How many s, p, d, f and g electrons does Fm⁵⁺ have?

The fermium ion Fm⁵⁺ has 95 electrons and a fixed nucleus, with H = Σᵢ(−½∇ᵢ² − 100/rᵢ) + W (continuum, nonrelativistic, atomic units), where W sums 1/rᵢⱼ over 4465 pairs. Let n count the electrons with orbital angular momentum l. Bound ⟨n⟩ in an exact ground state, of energy E.

Bounds are rounded outwards (lower ones down, upper ones up). The gap and percentages come from the printed numbers.

The Hartree–Fock determinant [Rn] 5f⁹ ⁶H° gives E ≤ −31276. So for any number t, a lower bound L on H + tn gives, in the ground state, t⟨n⟩ ≥ L − E ≥ L + 31276. Smearing the 95 electrons to Gaussians of width s lowers their repulsion, and their difference from a screening charge (charges q shaped like exp(−r²/a²)) has a positive Coulomb energy. Dropping that square gives Onsager's inequality W ≥ Σᵢu(rᵢ) − D, with u(r) = maxₛ[Σq erf(r/√(a² + s²))/r − 1/(√(2π)s)] and D = ΣΣqq′/√(π(a² + a′²)). That leaves independent electrons, whose lowest levels we add up. At t = 0, (q, a) = (3.6, 0.021), (14.8, 0.075), (37.4, 0.23), (37.9, 0.71) gives D ≤ 11902.47 (the unrounded sum of self-energies near 246, 1165, 2426, 807 and cross terms near 772, 658, 217, 2582, 887, 2143). At a few radii, with one term for each Gaussian and the smeared electron's self-energy last, adding the terms as rounded:

r | best s | u(r) | screened charge 100 − ru
0.01 | 0.011 | 162 + 219 + 183 + 60 − 36 = 588 | 94.1
0.03 | 0.016 | 107 + 207 + 182 + 60 − 25 = 531 | 84.1
0.1 | 0.034 | 36.0 + 135.3 + 170.9 + 59.8 − 11.7 = 390.3 | 61.0
0.3 | 0.081 | 12.0 + 49.3 + 114.5 + 56.5 − 4.9 = 227.4 | 31.8
1 | 0.28 | 3.60 + 14.80 + 37.40 + 35.48 − 1.42 = 89.86 | 10.1
3 | 1.2 | 1.20 + 4.93 + 12.46 + 12.60 − 0.33 = 30.86 | 7.4

Lower bounds on the filled levels of −½∇² − 100/r + u are 1s² −4426.75, 2s² −788.20, 2p⁶ −766.88, 3s² −207.96, 3p⁶ −196.86, 3d¹⁰ −175.52, 4s² −57.11, 4p⁶ −51.73, 4d¹⁰ −41.49, 4f¹⁴ −27.21, 5s² −14.77, 5p⁶ −12.53, 5d¹⁰ −8.48, 6s² −4.28, 5f⁹ −3.61, 6p⁶ −3.61, so E ≥ −19856.13 − 11902.47 ≥ −31759. That gap, 483 or 1.5% of the upper bound's size, gets divided by t, so t can't be small, while a large t distorts the atom.

The term tn shifts every level of one l by t, so t > 0 bounds the count from below and t < 0 from above. Each time the screening is refitted and the levels are refilled. An l that the determinant leaves empty is only lowered. The table has the best t of a round series, and, if that gives information, a smaller and a larger one.

l | t | L | count
s | 100 | −31024 | ≥ 2.5
s | 200 | −30424 | ≥ 4.2
s | 500 | −29203 | ≥ 4.1
s | −20 | −32212 | ≤ 46.8
s | −50 | −33365 | ≤ 41.8
s | −100 | −35813 | ≤ 45.4
p | 100 | −30167 | ≥ 11.0
p | 200 | −28967 | ≥ 11.5
p | 500 | −27085 | ≥ 8.3
p | −20 | −32562 | ≤ 64.3
p | −50 | −34136 | ≤ 57.2
p | −100 | −37338 | ≤ 60.7
d | 20 | −31292 | ≥ −0.8 (no information)
d | 50 | −30715 | ≥ 11.2
d | 100 | −30212 | ≥ 10.6
d | −20 | −32664 | ≤ 69.4
d | −50 | −34341 | ≤ 61.3
d | −100 | −37756 | ≤ 64.8
f | 20 | −31458 | ≥ −9.1 (no information)
f | 50 | −31226 | ≥ 1.0
f | 100 | −31226 | ≥ 0.5
f | −20 | −32504 | ≤ 61.4
f | −50 | −33971 | ≤ 53.9
f | −100 | −36984 | ≤ 57.1
g | −20 | −32135 | ≤ 43.0
g | −50 | −33241 | ≤ 39.3
g | −100 | −35935 | ≤ 46.6

With the s levels raised by 200, (q, a) = (3.6, 0.021), (14.1, 0.074), (35.8, 0.22), (39.9, 0.71) gives D ≤ 11679.10 and, per electron, the lower bounds 1s² −4231.10, 2p⁶ −771.05, 2s² −592.29, 3p⁶ −200.25, 3d¹⁰ −179.06, 4p⁶ −54.43, 4d¹⁰ −44.23, 4f¹⁴ −29.99, 5p⁶ −13.78, 3s² −11.29, 5d¹⁰ −9.63, 5f¹⁴ −4.48, 6p⁶ −3.97, 6d −2.84, so H + tn ≥ −18744.86 − 11679.10 ≥ −30424. Compared with t = 0, the filling has 5 more in 5f and 1 more in 6d, with 2 fewer in 4s, 2 fewer in 5s and 2 fewer in 6s. Hence the s count is ≥ (−30424 + 31276)/200 ≥ 4.2.

With the p levels lowered by 50, (q, a) = (4.4, 0.023), (18.5, 0.089), (40.8, 0.28), (27.1, 1.9) gives D ≤ 10032.86 and, per electron, the lower bounds 1s² −4453.39, 2p⁶ −843.64, 2s² −814.96, 3p⁶ −272.54, 3s² −233.63, 3d¹⁰ −201.40, 4p⁶ −125.10, 5p⁶ −81.35, 4s² −80.44, 4d¹⁰ −65.06, 6p⁶ −64.64, 7p⁶ −57.00, 8p⁶ −53.55, 9p⁶ −52.11, 10p⁶ −51.43, 4f¹³ −51.19, so H + tn ≥ −24103.07 − 10032.86 ≥ −34136. Compared with t = 0, the filling has 6 more in 7p, 6 more in 8p, 6 more in 9p and 6 more in 10p, with 1 fewer in 4f, 2 fewer in 5s, 10 fewer in 5d, 9 fewer in 5f and 2 fewer in 6s. Hence the p count is ≤ (−34136 + 31276)/(−50) ≤ 57.2.

With the f levels raised by 50, (q, a) = (4.4, 0.023), (18.6, 0.086), (31.3, 0.29), (39.7, 0.84) gives D ≤ 10579.37 and, per electron, the lower bounds 1s² −4449.75, 2s² −813.66, 2p⁶ −791.84, 3s² −232.43, 3p⁶ −221.49, 3d¹⁰ −200.80, 4s² −73.17, 4p⁶ −67.96, 4d¹⁰ −58.35, 5s² −21.93, 5p⁶ −19.50, 5d¹⁰ −15.08, 6s² −6.04, 6p⁶ −5.11, 6d¹⁰ −3.55, 5g¹³ −3.00, so H + tn ≥ −20646.16 − 10579.37 ≥ −31226. Compared with t = 0, the filling has 13 more in 5g and 10 more in 6d, with 14 fewer in 4f and 9 fewer in 5f. Hence the f count is ≥ (−31226 + 31276)/50 ≥ 1.0.

Taking the best rows, and that each count lies between 0 and 95:

l | determinant | certified
s | 2 + 2 + 2 + 2 + 2 + 2 | 4.2 to 41.8
p | 6 + 6 + 6 + 6 + 6 | 11.5 to 57.2
d | 10 + 10 + 10 | 11.2 to 61.3
f | 14 + 9 | 1.0 to 53.9
g | 0 | 0.0 to 39.3

The lower bounds account for 27.9 of the 95 electrons, or 29%. The table shows a positive mean count for s, p, d and f, and leaves that open for g.